The size of the ground state of a Coulomb potential with core polarization, from energies alone

In the continuum in three dimensions, H = −½∇² + V(r) in atomic units, with V(r) = −1/r − 3/(r² + 1)². Without its wavefunction, bound the ground state's kinetic energy ⟨T⟩, ⟨r²⟩, ⟨1/r⟩, the density at the origin, and the polarizability α, defined by the second-order shift −½αF² under a potential Fz. Each gap is relative to the middle of its interval.

Bounds are rounded outwards (lower ones down, upper ones up), and the least transition energy Δ is rounded down. Gaps and other percentages come from the printed numbers.

Validated node counts give −1.530644 < E < −1.530643 for the ground state, and put the lowest p level above −0.194069. So every dipole transition costs at least Δ = 1.33657. The Thomas–Reiche–Kuhn sum Σ(Eₙ − E)|⟨n|z|0⟩|² = 0.5 then gives ⟨r²⟩ ≤ 1.5/Δ ≤ 1.1223 and ⟨T⟩ ≥ 3Δ/4 ≥ 1.0024 (Bertlmann–Martin).

For any f, the ground-state energy E(δ) of H + δf is concave in δ, with slope ⟨f⟩ at 0. So ⟨f⟩ lies between (E(δ) − E)/δ and (E − E(−δ))/δ, which need only lower bounds on E(±δ) and the upper bound on E. A numerical wavefunction was used to choose the size of δ, but any δ gives valid bounds.

For f = T, which changes the mass:
δ | E(δ) above | lower | E(−δ) above | upper | gap
0.1 | −1.3885 | 1.42 | −1.6957 | 1.66 | 16%
0.02 | −1.500541 | 1.505 | −1.561654 | 1.551 | 3.0%
0.004 | −1.524552 | 1.5227 | −1.536772 | 1.5323 | 0.63%

For f = r², H − δf is unbounded below, which gives no upper bound:
δ | E(δ) above | lower
0.2 | −1.37287 | 0.788
0.04 | −1.496477 | 0.854
0.008 | −1.523661 | 0.8727

For f = 1/r:
δ | E(δ) above | lower | E(−δ) above | upper | gap
0.1 | −1.36062 | 1.700 | −1.70803 | 1.774 | 4.3%
0.02 | −1.496051 | 1.729 | −1.565530 | 1.745 | 0.92%
0.004 | −1.523702 | 1.7352 | −1.537597 | 1.7385 | 0.19%

For f = V′ = 1/r² + 12r/(1 + r²)³:
δ | E(δ) above | lower | E(−δ) above | upper | gap
0.01 | −1.45721 | 7.34 | −1.60892 | 7.83 | 6.5%
0.002 | −1.515588 | 7.527 | −1.545893 | 7.625 | 1.3%
0.0004 | −1.527617 | 7.565 | −1.533678 | 7.588 | 0.30%

From ⟨T⟩ ≤ 1.5323, Heisenberg's inequality gives ⟨r²⟩ ≥ 1.125/⟨T⟩ ≥ 0.73419, and its Coulomb version gives ⟨1/r⟩ ≤ √(⟨T⟩/0.5) ≤ 1.7506. The first is exact for a Gaussian and the second for an exponential. At the uncertified true values, ⟨T⟩ ≈ 1.5275, ⟨r²⟩ ≈ 0.87804 and ⟨1/r⟩ ≈ 1.7370, these two inequalities miss by 16% and 0.62%, while the sum rule misses ⟨r²⟩ by 28% and ⟨T⟩ by 34%.

Altogether 0.8727 ≤ ⟨r²⟩ ≤ 1.1223. Since α = 2Σ|⟨n|z|0⟩|²/(Eₙ − E), Cauchy–Schwarz with the sum rule gives α ≥ ⟨r²⟩²/2.25 ≥ 0.33 (Kirkwood), and replacing each denominator by Δ gives α ≤ 2⟨r²⟩/(3Δ) ≤ 0.56. By Schwinger's identity, |ψ(0)|² = ⟨V′⟩/(2π) is between 1.2040 and 1.2077.

The same steps for other parameters, each with its own small δ:
- V = −1/r − 0.5/(r² + 1)² has Δ = 0.49152 and 0.3686 ≤ ⟨T⟩ ≤ 0.6664, so 1.688 ≤ ⟨r²⟩ ≤ 3.052, which miss the uncertified 2.2342 by 24% and 37%. Concavity gives ⟨r²⟩ ≥ 2.207, so 2.16 ≤ α ≤ 4.14.
- V = −1/r − 0.5/(r² + 4)² has Δ = 0.38838 and 0.2912 ≤ ⟨T⟩ ≤ 0.5155, so 2.182 ≤ ⟨r²⟩ ≤ 3.863, which miss the uncertified 2.9056 by 25% and 33%. Concavity gives ⟨r²⟩ ≥ 2.883, so 3.69 ≤ α ≤ 6.64.
- V = −1/r − 3/(r² + 4)² has Δ = 0.45669 and 0.3425 ≤ ⟨T⟩ ≤ 0.5804, so 1.938 ≤ ⟨r²⟩ ≤ 3.285, which miss the uncertified 2.5156 by 23% and 31%. Concavity gives ⟨r²⟩ ≥ 2.501, so 2.78 ≤ α ≤ 4.80.
- V = −1/r − 10/(r² + 1)² has Δ = 3.9252 and 2.943 ≤ ⟨T⟩ ≤ 3.433, so 0.3277 ≤ ⟨r²⟩ ≤ 0.3822, which miss the uncertified 0.35474 by 7.6% and 7.7%. Concavity gives ⟨r²⟩ ≥ 0.3537, so 0.0556 ≤ α ≤ 0.0650.
- V = −1/r − 10/(r² + 4)² has Δ = 0.65281 and 0.4896 ≤ ⟨T⟩ ≤ 0.7442, so 1.511 ≤ ⟨r²⟩ ≤ 2.298, which miss the uncertified 1.8603 by 19% and 24%. Concavity gives ⟨r²⟩ ≥ 1.848, so 1.51 ≤ α ≤ 2.35.